Sums of squares for the ANNNI chain

Each site n ∈ ℤ has a spin ½, with Pauli matrices Xₙ, Yₙ, Zₙ, and

H = Σₙ [−XₙXₙ₊₁ + 0.5 XₙXₙ₊₂ − 2 Zₙ].

Bound the ground-state energy per site, e, by writing H as a constant plus squares.

Bounds are rounded outwards (lower ones down, upper ones up), but values after ≈ are rounded to the nearest. Gaps come from the printed numbers, unless stated otherwise.

Term by term, e ≥ −3.5. Anticommuting terms do better: (−X₁X₂ − 2Z₁)² = 5, which leaves 0.5X₁X₃, so e ≥ −√5 − 0.5 ≥ −2.737.

A square A†A has a nonnegative mean, and a Pauli string's lies in [−1, 1]. Write ≃ for equality once summed over translates.
A = 12X₁ + 11iY₁ − 5X₂ + 3X₃ has A†A = 299 − 264Z₁ − 120X₁X₂ − 30X₂X₃ + 72X₁X₃ ≃ 299 − 264Z₁ − 150X₁X₂ + 72X₁X₃.
The summand of H is then ≃ (1/150) A†A − 299/150 − (6/25) Z₁ + (1/50) X₁X₃, so e ≥ −299/150 − 6/25 − 1/50 = −169/75 ≈ −2.2533.

A better choice:
B = 3X₁ − 10X₂ − 8iY₂ + 10X₃ + 8iY₃ − 3X₄ has B†B = 346 − 160Z₂ − 160Z₃ − 60X₁X₂ − 200X₂X₃ − 128Y₂Y₃ − 60X₃X₄ + 60X₁X₃ + 60X₂X₄ − 18X₁X₄ ≃ 346 − 320Z₁ − 320X₁X₂ − 128Y₁Y₂ + 120X₁X₃ − 18X₁X₄.
C = 4X₁ + 6iY₁ + 10X₂ + 11iY₂ − 2X₃ + 2X₄ has C†C = 281 − 48Z₁ − 220Z₂ + 80X₁X₂ + 132Y₁Y₂ − 40X₂X₃ − 8X₃X₄ − 16X₁X₃ + 40X₂X₄ + 16X₁X₄ ≃ 281 − 268Z₁ + 32X₁X₂ + 132Y₁Y₂ + 24X₁X₃ + 16X₁X₄.
The summand of H is then ≃ 0.00346 B†B + 0.00333 C†C − 2.13289 − 0.00036 Z₁ + 0.00064 X₁X₂ + 0.00332 Y₁Y₂ + 0.00488 X₁X₃ + 0.009 X₁X₄, so e ≥ −2.15109, after subtracting the sizes of the leftover strings.

Matrix-product states of bond dimension χ give e ≤ −2.1147 (χ = 2), −2.120883 (χ = 4) and −2.120887 (χ = 8 to 32). From its unrounded means, the best has ⟨B†B⟩ = 2.29 and ⟨C†C⟩ = 1.73. With their weights these contribute 0.0079 + 0.0058 = 0.0137 to its excess of about 0.0302 over −2.15109, and the leftover strings the rest. The best product state found has −2.000000, which puts the correlation energy at about 0.120887. Gaps to −2.120887 below are fractions of that.

A semidefinite program finds the best squares built from all strings, of limited length, in a window of sites, with leftover terms of H bounded by their size:

most factors | most sites spanned | window | strings | e ≥ | gap | time
1 | 1 | 4 | 13 | −2.134 | 11% | 0.01 s
1 | 1 | 12 | 37 | −2.1247 | 3.2% | 0.02 s
2 | 2 | 4 | 40 | −2.1300 | 7.5% | 0.02 s
2 | 2 | 10 | 112 | −2.12133 | 0.37% | 0.09 s
2 | 3 | 6 | 100 | −2.1231 | 1.8% | 0.08 s
3 | 3 | 4 | 112 | −2.1291 | 6.8% | 0.06 s
3 | 3 | 6 | 208 | −2.1231 | 1.8% | 0.5 s
2 | 3 | 10 | 184 | −2.120975 | 0.073% | 0.4 s
3 | 3 | 8 | 304 | −2.12136 | 0.39% | 3 s
3 | 4 | 6 | 397 | −2.1231 | 1.8% | 3 s

So −2.120975 ≤ e ≤ −2.120887. The lower bound comes from the row (2, 3, 10), by a separate certificate that is not printed. The row (2, 3, 10) falls from −2.120975 to −2.12136 when the squares may not use Xₙ anywhere, −2.12127 without Yₙ, −2.12100 without ZₙXₙ₊₁, −2.12100 without XₙXₙ₊₁, −2.12100 without YₙYₙ₊₁, −2.12100 without XₙYₙ₊₁ and −2.12100 without YₙXₙ₊₁. Dropping the identity alone widens its unrounded gap by under 2%. Other strings, which it uses no more than these, were not tested.

uncertified mean | best row's optimum | trial state
XₙXₙ₊₁ | 0.181 | 0.181
XₙXₙ₊₂ | −0.069 | −0.068
Zₙ | 0.953 | 0.953
YₙYₙ₊₁ | −0.206 | −0.206
XₙXₙ₊₃ | −0.052 | −0.051